Magnetization curves of an Ising model on the Cairo pentagonal lattice, with J₁, J₂, J₃ and J₅

The infinite Cairo pentagonal lattice has sites (0,0), (4,4) of type A and (1,−3), (−3,−1), (3,1), (−1,3) of type B, repeated with periods (8,0) and (0,8), with metric R² = x² + y². Each site has a spin σ = ±1, and H = Σ J σᵢσⱼ, counting each pair once, with couplings labelled by symmetry class.

class | R² | example | pairs per site
1 | 8 | (5,−1) to (3,1), B–B | 1/3
2 | 10 | (0,0) to (3,1), A–B | 4/3
3 | 20 | (3,1) to (−1,3), B–B | 4/3
5 | 32 | (0,0) to (4,4), A–A | 2/3

Bound the least energy per site E₀ at each magnetization M from 0 to 1, for (J₁, J₂, J₃, J₅) = (5, 2, 2, −1), (12, 13, 5, 11), (5, 1, 1, 1), (12, 10, 4, −3) and (5, 3, 1, 1).

With spatial averages M = ⟨σ⟩ and C = ⟨σᵢσⱼ⟩, the energy per site is E = (1/3)J₁C₁ + (4/3)J₂C₂ + (4/3)J₃C₃ + (2/3)J₅C₅. An inequality that holds in every state of a small cluster can be averaged over all the cluster's symmetry images. That makes it a linear constraint on these moments in any configuration, periodic or not. Below, a, b, c, … are the values on a cluster's sites, in order, and brackets give the classes of their pairs. Coexisting domains of two structures attain the chord between their points (M, E). Kanamori's method proves a chord to be E₀ by writing E minus the chord as a sum of nonnegative terms. Overall M = (M_A + 2M_B)/3.

For (5, 2, 2, −1), E = (5/3)C₁ + (8/3)C₂ + (8/3)C₃ − (2/3)C₅. A search of periodic cells suggests these structures, with moments (M_A, M_B, C₁, C₂, C₃, C₅):
I: σ = +1 only at (1,−3), (5,−1), (−5,1), (−1,3), (4,4), with periods (8,8), (8,−8) (12-site cell); (−1/2, 0, −1, −1/2, 0, 0); M = −1/6, E = −3
II: σ = −1 only at (1,−3), (5,−1), (−5,1), (−1,3), (4,4), with periods (8,8), (8,−8) (12-site cell); (1/2, 0, −1, −1/2, 0, 0); M = 1/6, E = −3
III: σ = −1 only where x ≡ 3 mod 4 (6-site cell); (1, 0, −1, 0, 0, 1); M = 1/3, E = −7/3
IV: σ = −1 only where y ≡ 1 mod 6 (18-site cell); (1, 1/3, −1/3, 1/3, −1/3, 1); M = 5/9, E = −11/9
V: σ = +1 everywhere; (1, 1, 1, 1, 1, 1); M = 1, E = 19/3

On the right triangle a (0,0), b (3,1), c (−1,3) [types ABB; ab, ac in class 2; bc in 3], ⟨(a+b+c)²⟩ = 3 + 4C₂ + 2C₃ ≥ 1, as the sum is odd, so L₁ = 1 + 2C₂ + C₃ ≥ 0.
On the triangle a (3,1), b (−1,3), c (1,5) [types BBB; bc in 1; ab, ac in 3], (a+b+c)² ≥ 1 gives L₂ = 1 + C₁ + 2C₃ ≥ 0.
On a (4,4), b (0,0), c (−1,3), d (1,5) [types AABB; cd in 1; bc, da in 2; ab in 5], one of a = b, b ≠ c, c ≠ d, d ≠ a must fail. Their failure rates obey (1 − C₅)/2 + 2(1 + C₂)/2 + (1 + C₁)/2 ≥ 1, or L₃ = 2 + C₁ + 2C₂ − C₅ ≥ 0.
Chord I–II is exact, as E + 3 = (2/3)L₁ + L₂ + (2/3)L₃ ≥ 0.
On (0,0), (3,1) [types AB; in class 2], L₄ = ⟨(1−a)(1−b)⟩ = 1 − M_A − M_B + C₂ ≥ 0.
On a (0,0), b (3,1), c (−1,3), d (4,4), e (1,5) [types ABBAB], add these lines, whose means follow the arrows:
  −(a + d) → −2M_A
  −2(b + c + e) → −6M_B
  2ce → 2C₁
  2(ac + de) + ab + bd → 6C₂
  2(bc + be) → 4C₃
  −2ad → −2C₅
Over 2⁵ states the least sum is −6, so L₅ = 3 − M_A − 3M_B + C₁ + 3C₂ + 2C₃ − C₅ ≥ 0.
Chord II–III is exact, as E − (4M − 11/3) = (2/3)L₂ + (2/3)L₄ + (2/3)L₅ + (1/3)(1 + C₁) ≥ 0.
On (5,−1), (3,1) [types BB; in class 1], L₆ = ⟨(1−a)(1−b)⟩ = 1 − 2M_B + C₁ ≥ 0.
Chord III–IV is exact, as E − (5M − 4) = (2/3)L₂ + (2/3)L₄ + (2/3)L₅ + (1/3)L₆ + (1/3)(1 − M_A) ≥ 0.
On (3,1), (−1,3) [types BB; in class 3], L₇ = ⟨(1−a)(1−b)⟩ = 1 − 2M_B + C₃ ≥ 0.
Chord IV–V is exact, as E − (17M − 32/3) = (8/3)L₄ + (5/3)L₆ + (8/3)L₇ + 3(1 − M_A) + (2/3)(1 − C₅) ≥ 0.

So in a field, with energy E − hM, M = 1/6 for 0 < h < 4, M = 1/3 for 4 < h < 5, M = 5/9 for 5 < h < 17 and M = 1 for h > 17. A linear program at fixed M also bounds E₀, starting from the range that the one-site moments leave each term alone (Fréchet's inequalities). The table gives its bound at the M of II, III and IV as larger clusters are admitted, and the worst gap there, relative to the 772/243 by which IV beats a random arrangement with the same M, which has E = 475/243.

M | 1/6 | 1/3 | 5/9 | gap
each term alone (Fréchet) | −19/3 | −5 | −11/9 | 105%
plus L on ≤ 3 sites | −11/3 | −3 | −11/9 | 21%
plus L on ≤ 4 sites | −3 | −3 | −11/9 | 21%
plus L on ≤ 5 sites | −3 | −7/3 | −11/9 | 0

For (12, 13, 5, 11), E = 4C₁ + (52/3)C₂ + (20/3)C₃ + (22/3)C₅. The candidates are:
I: M = −1/6, E = −38/3
II: M = 1/6, E = −38/3
VI: σ = −1 only where x − y ≡ 0, 6, 10 mod 16 (12-site cell); (0, 1/2, 0, −1/2, 0, 0); M = 1/3, E = −26/3
VII: σ = −1 only where x ≡ 0 mod 8 (6-site cell); (0, 1, 1, 0, 1, −1); M = 2/3, E = 10/3
V: M = 1, E = 106/3

On (0,0), (3,1), (4,4) [types ABA; ab, bc in 2; ac in 5], (a+b+c)² ≥ 1 gives L₈ = 1 + 2C₂ + C₅ ≥ 0.
Chord I–II is exact, as E + 38/3 = (4/3)L₁ + (8/3)L₂ + (22/3)L₈ + (4/3)(1 + C₁) ≥ 0.
On a (1,−3), b (5,−1), c (0,0), d (3,1), e (4,4) [types BBABA], add:
  −2c → −2M_A
  −2(a + b + d) → −6M_B
  2bd → 2C₁
  2(ac + cd) → 4C₂
  2(ab + ad) → 4C₃
  ce → C₅
  bc − be → 0, in a further class 4, with R² = 26
Over 2⁵ states the least sum is −5, so L₉ = 5 − 2M_A − 6M_B + 2C₁ + 4C₂ + 4C₃ + C₅ ≥ 0.
On (5,−1), (0,0), (4,4) [types BAA; ab, ac in 4; bc in 5], (b+c−a)² ≥ 1 gives 1 + C₅ − 2C₄ ≥ 0. On a (0,0), b (3,1), c (−1,3), d (4,4), e (1,5) [types ABBAB; ce in 1; ab, ac, bd, de in 2; bc, be in 3; ae, cd in 4; ad in 5], ⟨(a+b+c+d+e−2)²⟩ = 9 − 8M_A − 12M_B + 2C₁ + 8C₂ + 4C₃ + 2C₅ + 4C₄ ≥ 1, so 4 − 4M_A − 6M_B + C₁ + 4C₂ + 2C₃ + C₅ + 2C₄ ≥ 0. Adding these two cancels C₄ and leaves L₁₀ = 5 − 4M_A − 6M_B + C₁ + 4C₂ + 2C₃ + 2C₅ ≥ 0.
Chord II–VI is exact, as E − (24M − 50/3) = (2/3)L₄ + (2/3)L₆ + (11/3)L₈ + L₉ + (4/3)L₁₀ ≥ 0.
Chord VI–VII is exact, as E − (36M − 62/3) = (8/3)L₄ + (5/3)L₆ + 2L₇ + (8/3)L₈ + (7/3)L₁₀ ≥ 0.
On (0,0), (4,4) [types AA; in class 5], L₁₁ = ⟨(1−a)(1−b)⟩ = 1 − 2M_A + C₅ ≥ 0.
Chord VII–V is exact, as E − (96M − 182/3) = (52/3)L₄ + 4L₆ + (20/3)L₇ + (22/3)L₁₁ + (76/3)(1 − M_B) ≥ 0.
So M = 1/6 for 0 < h < 24, M = 1/3 for 24 < h < 36, M = 2/3 for 36 < h < 96 and M = 1 for h > 96. At M = 1/6 the linear program's bound, with Fréchet's inequalities always kept, drops from −38/3 to −146/9 without L₈. No other single L matters there.

For (5, 1, 1, 1), E = (5/3)C₁ + (4/3)C₂ + (4/3)C₃ + (2/3)C₅. The candidates are:
I: M = −1/6, E = −7/3
II: M = 1/6, E = −7/3
VIII: σ = −1 only where 4x + 3y ≡ 0, 3, 9, 17, 19, 20, 21, 23, 31, 37 mod 40 (30-site cell); (3/5, 1/5, −3/5, −1/5, −1/5, 1/5); M = 1/3, E = −7/5
IV: M = 5/9, E = 1/9
V: M = 1, E = 5

Chord I–II is exact, as E + 7/3 = (2/3)L₂ + (2/3)L₈ + (1 + C₁) ≥ 0.
Chord II–VIII is exact, as E − ((28/5)M − 49/15) = (4/15)L₂ + (8/15)L₄ + L₆ + (1/5)L₉ + (7/15)L₁₁ ≥ 0.
On a (1,−3), b (−3,−1), c (5,−1), d (0,0), e (3,1), f (−1,3), g (7,3) [types BBBABBB], add:
  −2d → −2M_A
  −(a + b + c + g) − 2(e + f) → −8M_B
  2ce → 2C₁
  ad + bd + de + df → 4C₂
  ac + ae + bf + cg + ef + eg → 6C₃
  fg − bc → 0, in a further class 9, with R² = 64
Over 2⁷ states the least sum is −6, so L₁₂ = 3 − M_A − 4M_B + C₁ + 2C₂ + 3C₃ ≥ 0.
Chord VIII–IV is exact, as E − ((34/5)M − 11/3) = (1/15)L₂ + (8/15)L₄ + (6/5)L₆ + (2/3)L₁₁ + (2/5)L₁₂ ≥ 0.
Chord IV–V is exact, as E − (11M − 6) = (4/3)L₄ + (5/3)L₆ + (4/3)L₇ + (2/3)L₁₁ + (1 − M_A) ≥ 0.
So M = 1/6 for 0 < h < 28/5, M = 1/3 for 28/5 < h < 34/5, M = 5/9 for 34/5 < h < 11 and M = 1 for h > 11.

For (12, 10, 4, −3), E = 4C₁ + (40/3)C₂ + (16/3)C₃ − 2C₅. The candidates are:
I: M = −1/6, E = −32/3
II: M = 1/6, E = −32/3
VI: M = 1/3, E = −20/3
IV: M = 5/9, E = −2/3
V: M = 1, E = 62/3

Chord I–II is exact, as E + 32/3 = (14/3)L₁ + (1/3)L₂ + 2L₃ + (5/3)(1 + C₁) ≥ 0.
Chord II–VI is exact, as E − (24M − 44/3) = (16/3)L₄ + (7/3)L₅ + (4/3)L₆ + (1/6)L₈ + (1/6)L₉ ≥ 0.
Chord VI–IV is exact, as E − (27M − 47/3) = (20/3)L₄ + 2L₅ + (5/3)L₆ + (1/3)L₇ + (1/3)L₁₂ ≥ 0.
Chord IV–V is exact, as E − (48M − 82/3) = (40/3)L₄ + 4L₆ + (16/3)L₇ + (8/3)(1 − M_A) + 2(1 − C₅) ≥ 0.
So M = 1/6 for 0 < h < 24, M = 1/3 for 24 < h < 27, M = 5/9 for 27 < h < 48 and M = 1 for h > 48.

For (5, 3, 1, 1), E = (5/3)C₁ + 4C₂ + (4/3)C₃ + (2/3)C₅. The candidates are:
I: M = −1/6, E = −11/3
II: M = 1/6, E = −11/3
VI: M = 1/3, E = −2
IX: σ = −1 only at (0,0), (7,3), (1,5), with periods (8,8), (8,−8) (12-site cell); (1/2, 1/2, 0, 0, 0, 0); M = 1/2, E = 0
VII: M = 2/3, E = 7/3
V: M = 1, E = 23/3

Chord I–II is exact, as E + 11/3 = (4/3)L₁ + (2/3)L₈ + (5/3)(1 + C₁) ≥ 0.
Chord II–VI is exact, as E − (10M − 16/3) = (13/6)L₄ + L₆ + (1/12)L₈ + (1/4)L₉ + (1/6)L₁₀ ≥ 0.
On a (−3,−1), b (5,−1), c (0,0), d (3,1), e (−1,3), f (7,3), g (4,4), k (1,5) [types BBABBBAB], add:
  −2c − 3g → −5M_A
  −b − 3(d + e + f + k) → −13M_B
  bd + ek → 2C₁
  ac + ce + dg + fg + gk → 5C₂
  2dk + bf + de + df → 5C₃
  cg → C₅
  eg − bc → 0, in class 4
  fk − ad → 0, in a further class 6, with R² = 40
  bk − ak → 0, in a further class 7, with R² = 52
  ef − ab → 0, in class 9
Over 2⁸ states the least sum is −9, so L₁₃ = 9 − 5M_A − 13M_B + 2C₁ + 5C₂ + 5C₃ + C₅ ≥ 0.
Chord VI–IX is exact, as E − (12M − 6) = (13/6)L₄ + (13/12)L₆ + (1/4)L₁₀ + (1/6)L₁₃ ≥ 0.
Chord IX–VII is exact, as E − (14M − 7) = (10/3)L₄ + (3/2)L₆ + L₇ + (1/6)L₁₀ + (1/3)L₁₁ ≥ 0.
Chord VII–V is exact, as E − (16M − 25/3) = 4L₄ + (5/3)L₆ + (4/3)L₇ + (2/3)L₁₁ + (2/3)(1 − M_B) ≥ 0.
So M = 1/6 for 0 < h < 10, M = 1/3 for 10 < h < 12, M = 1/2 for 12 < h < 14, M = 2/3 for 14 < h < 16 and M = 1 for h > 16.

The searches whose results were kept took 0.5 s.